Beyond T2 with three-electron density matrices: trans-diazene (HNNH), (8e, 7o)

The model geometry is planar C2h, with these bond lengths in Å: N1–N2 1.23; N1–H1, N2–H2 1.04. Angle: H1–N1–N2 107°. Dihedral: H1–N1–N2–H2 180°. H is the Coulomb Hamiltonian of 8 electrons in the 7 natural orbitals of a ¹Ag CASSCF/cc-pVDZ solution, with 4 inner orbitals (3 ag, 1 bu) kept full. This finite model is defined by its integrals in double precision, and its lower bounds say nothing about the continuum.

Orbitals (C2h labels; main atomic weights):
1 (bu): mixed; N 2p 51%, N 2s 48%
2 (bu): mixed; N 2p 56%, H 1s 31%
3 (ag): mixed; N 2p 53%, H 1s 44%
4 (au): π(N1–N2); N 2p 99%
5 (bg): π*(N1–N2); N 2p 100%
6 (ag): σ*(N–H); H 1s 49%, N 2p 37%
7 (bu): σ*(N–H); H 1s 65%, N 2p 20%

The determinant Φ with occupations |2222000⟩ lies at −110.0055 hartree. E is H's lowest singlet eigenvalue, in millihartree (mEh) from there, and −E will be called the correlation energy. How much of the gap that the two-electron conditions leave do the four three-electron conditions close, and which of them matter?

Energy bounds are rounded outwards (lower ones down, upper ones up). The gaps and percentages that follow come from the printed numbers, except the last sentence's shares, which are rounded to add up to 100%.

⟨H⟩ is linear in the one- and two-electron density matrices (the moments), so its minimum under conditions that every state obeys is a lower bound, here certified in interval arithmetic. The minimizing moments are called the optimum. With annihilators a, occupations n = a†a and their total N, ⟨B†B⟩ ≥ 0 for any linear combination B of monomials aa (D), a†a† (Q) or a†a (G). For aaa (T1) or a†aa (T2), the three-electron terms cancel in ⟨B†B + BB†⟩ ≥ 0. The moments are spin-invariant, and obey the sum rules ⟨X(N − 8)⟩ = ⟨XS_z⟩ = 0 for X = 1 or a†a.

Full CI (139 ¹Ag functions) gives a state Ψ with the leading weights |2222000⟩ 0.928, |2220200⟩ 0.042, |2112011⟩ 0.0096, |2202002⟩ 0.0035, |2121110⟩ 0.0035, |2202020⟩ 0.0032. Ψ proves E ≤ −93.1201 and is numerically exact, so a lower bound's gap to that is its own slack. With two-electron moments alone:
conditions | E ≥ | gap | gap over −E | seconds
DQG | −99.85 | 6.7299 | 7.2% | 0.3
DQG+T1 | −94.947 | 1.8269 | 2.0% | 0.5
DQG+T1+T2 | −93.2948 | 0.1747 | 0.19% | 1.9

T1 and T2 each ask only that a sum of two squares be positive. With three-electron moments as further unknowns, each square can be held positive alone: ⟨B†B⟩ ≥ 0 for B of type aaa (D3) and a†a†a† (Q3), which add up to T1, and a†aa (E3) and a†a†a (F3), which add up to T2. The sum rules, now also with X = a†a†aa, tie the 56 electron triples to the 28 pairs. The unknowns grow from 203 to 2,011, and the new conditions are matrices of these sizes, by spatial symmetry.
operators | ag | bg | au | bu
D3, Q3, spin 1/2 | 30 | 26 | 26 | 30
D3, Q3, spin 3/2 | 9 | 10 | 10 | 6
E3, F3, spin 1/2 | 92 | 79 | 79 | 93
E3, F3, spin 3/2 | 39 | 36 | 36 | 36

Each line below adds some of them to DQG+T1+T2. An eigenvalue is the least value of a condition's mean square over B with coefficients of norm 1, and the last column has those below −10⁻⁵ of the conditions left out, at the optimum found. That optimum is uncertified. Its three-electron moments do not enter ⟨H⟩ and need not be unique, so one violated inequality can sometimes be mended at no cost, even where the whole condition cannot.
added | E ≥ | gap over −E | share of the DQG+T1+T2 gap closed | seconds | eigenvalues
D3 and Q3 | −93.2944 | 0.19% | 0.2% | 15 | E3 −0.0014, F3 −0.0014
E3 | −93.1656 | 0.049% | 74% | 19 | Q3 −0.00046, F3 −0.00063
F3 | −93.1422 | 0.024% | 87% | 20 | D3 −0.00018, E3 −0.00028
E3 and F3 | −93.1281 | 0.0086% | 95% | 25 | –
all four | −93.1274 | 0.0078% | 96% | 26 | –

With D3 and Q3, the optimum violates F3, for example on orbitals 2, 3 [mixed] and 6 [σ*(N–H)]. Take B₁ = a†₃↑a†₆↑a₂↓ and B₂ = a†₂↑a†₃↑a₆↓.
rounded mean of | Ψ | optimum
B₁†B₁ = n₂↓(1−n₃↑)(1−n₆↑) = n₂↓ − n₂↓n₃↑ − n₂↓n₆↑ + n₂↓n₃↑n₆↑ | 0.00471 | 0.00478
B₂†B₂ = (1−n₂↑)(1−n₃↑)n₆↓ | 0.00012 | 0.00004
B₁†B₂ = (1−n₃↑)a†₂↑a†₂↓a₆↓a₆↑ | −0.00074 | −0.00064
In the last column the cross term's size exceeds the Cauchy–Schwarz limit √(0.00478×0.00004) = 0.00044. For B = B₁ + 6B₂, ⟨B†B⟩ = 0.00478 + 36×0.00004 − 12×0.00064 = −0.00146, against 0.00015 in Ψ. T2 lets this pass, because the optimum's ⟨BB†⟩ is about 35, which makes up for it. Imposing this 2×2 block alone gains next to nothing.

With E3, the optimum violates F3, for example on orbitals 1, 2, 3 [mixed] and 4 [π(N1–N2)]. Take B₁ = a†₂↑a†₃↑a₄↓ and B₂ = a†₁↑a†₄↑a₃↓.
rounded mean of | Ψ | optimum
B₁†B₁ = (1−n₂↑)(1−n₃↑)n₄↓ = n₄↓ − n₂↑n₄↓ − n₃↑n₄↓ + n₂↑n₃↑n₄↓ | 0.00015 | 0.00012
B₂†B₂ = (1−n₁↑)n₃↓(1−n₄↑) | 0.00006 | 0.00003
B₁†B₂ = a†₄↓a₃↑a₂↑a†₁↑a†₄↑a₃↓ = a†₁↑a†₄↑a†₄↓a₃↓a₃↑a₂↑ | 0.00000 | 0.00043
In the last column the cross term's size exceeds the Cauchy–Schwarz limit √(0.00012×0.00003) = 0.00006. For B = B₁ − B₂, ⟨B†B⟩ = 0.00012 + 0.00003 − 2×0.00043 = −0.00071, against 0.00021 in Ψ. T2 lets this pass, because the optimum's ⟨BB†⟩ is about 0.056, which makes up for it. Imposing this 2×2 block alone gains next to nothing.

With F3, the optimum violates E3, for example on orbitals 2, 3 [mixed], 4 [π(N1–N2)] and 6, 7 [σ*(N–H)]. Take B₁ = a†₄↓a₃↑a₂↓, B₂ = a†₄↓a₃↓a₂↑, B₃ = a†₄↓a₇↑a₆↓ and B₄ = a†₄↓a₇↓a₆↑.
rounded mean of | Ψ | optimum
B₁†B₁ = n₂↓n₃↑(1−n₄↓) = n₂↓n₃↑ − n₂↓n₃↑n₄↓ | 0.04433 | 0.04435
B₂†B₂ = n₂↑n₃↓(1−n₄↓) | 0.04401 | 0.04403
B₃†B₃ = (1−n₄↓)n₆↓n₇↑ | 0.00029 | 0.00024
B₄†B₄ = (1−n₄↓)n₆↑n₇↓ | 0.00029 | 0.00024
B₁†B₂ = (1−n₄↓)a†₂↓a†₃↑a₃↓a₂↑ | −0.00027 | −0.00025
B₁†B₃ = (1−n₄↓)a†₂↓a†₃↑a₇↑a₆↓ | −0.00251 | −0.00255
B₁†B₄ = (1−n₄↓)a†₂↓a†₃↑a₇↓a₆↑ | 0.00243 | 0.00241
B₂†B₃ = (1−n₄↓)a†₂↑a†₃↓a₇↑a₆↓ | 0.00243 | 0.00241
B₂†B₄ = (1−n₄↓)a†₂↑a†₃↓a₇↓a₆↑ | −0.00251 | −0.00255
B₃†B₄ = (1−n₄↓)a†₆↓a†₇↑a₇↓a₆↑ | −0.00027 | −0.00018
For B = B₁ − B₂ + 7B₃ − 7B₄, the last column gives ⟨B†B⟩ = 0.04435 + 0.04403 + 49×0.00024 + 49×0.00024 + 2×0.00025 − 14×0.00255 − 14×0.00241 − 14×0.00241 − 14×0.00255 + 98×0.00018 = −0.00884, against 0.00544 in Ψ. T2 lets this pass, because the optimum's ⟨BB†⟩ is about 90, which makes up for it. Imposing this 4×4 block alone gains next to nothing.

The optima can be compared with Ψ. In this selection, n with no arrow counts both spins, and S is an orbital's spin.
rounded mean of | Ψ | all four | DQG+T1+T2 | DQG
n₁ | 1.996 | 1.996 | 1.996 | 1.994
n₂ | 1.978 | 1.978 | 1.978 | 1.975
n₃ | 1.973 | 1.973 | 1.973 | 1.971
n₄ | 1.907 | 1.907 | 1.907 | 1.902
n₅ | 0.097 | 0.097 | 0.097 | 0.104
n₆ | 0.025 | 0.025 | 0.025 | 0.027
n₇ | 0.024 | 0.024 | 0.024 | 0.028
a†₅↑a†₅↓a₄↓a₄↑ | −0.203 | −0.203 | −0.203 | −0.205
a†₇↑a†₇↓a₃↓a₃↑ | −0.061 | −0.061 | −0.061 | −0.080
a†₆↑a†₆↓a₃↓a₃↑ | −0.057 | −0.057 | −0.058 | −0.060
S₆·S₇ | −0.008 | −0.008 | −0.008 | −0.004
S₂·S₃ | −0.008 | −0.008 | −0.008 | −0.005

So −93.1274 ≤ E ≤ −93.1201. The three-electron conditions divide the gap by about 0.1747/0.0073 = 24, for 14 times the run time. What is left is the sum of the certificate's squares in Ψ. In the one found, before rounding, F3 holds 57%, E3 holds 33% and Q3 holds 10%.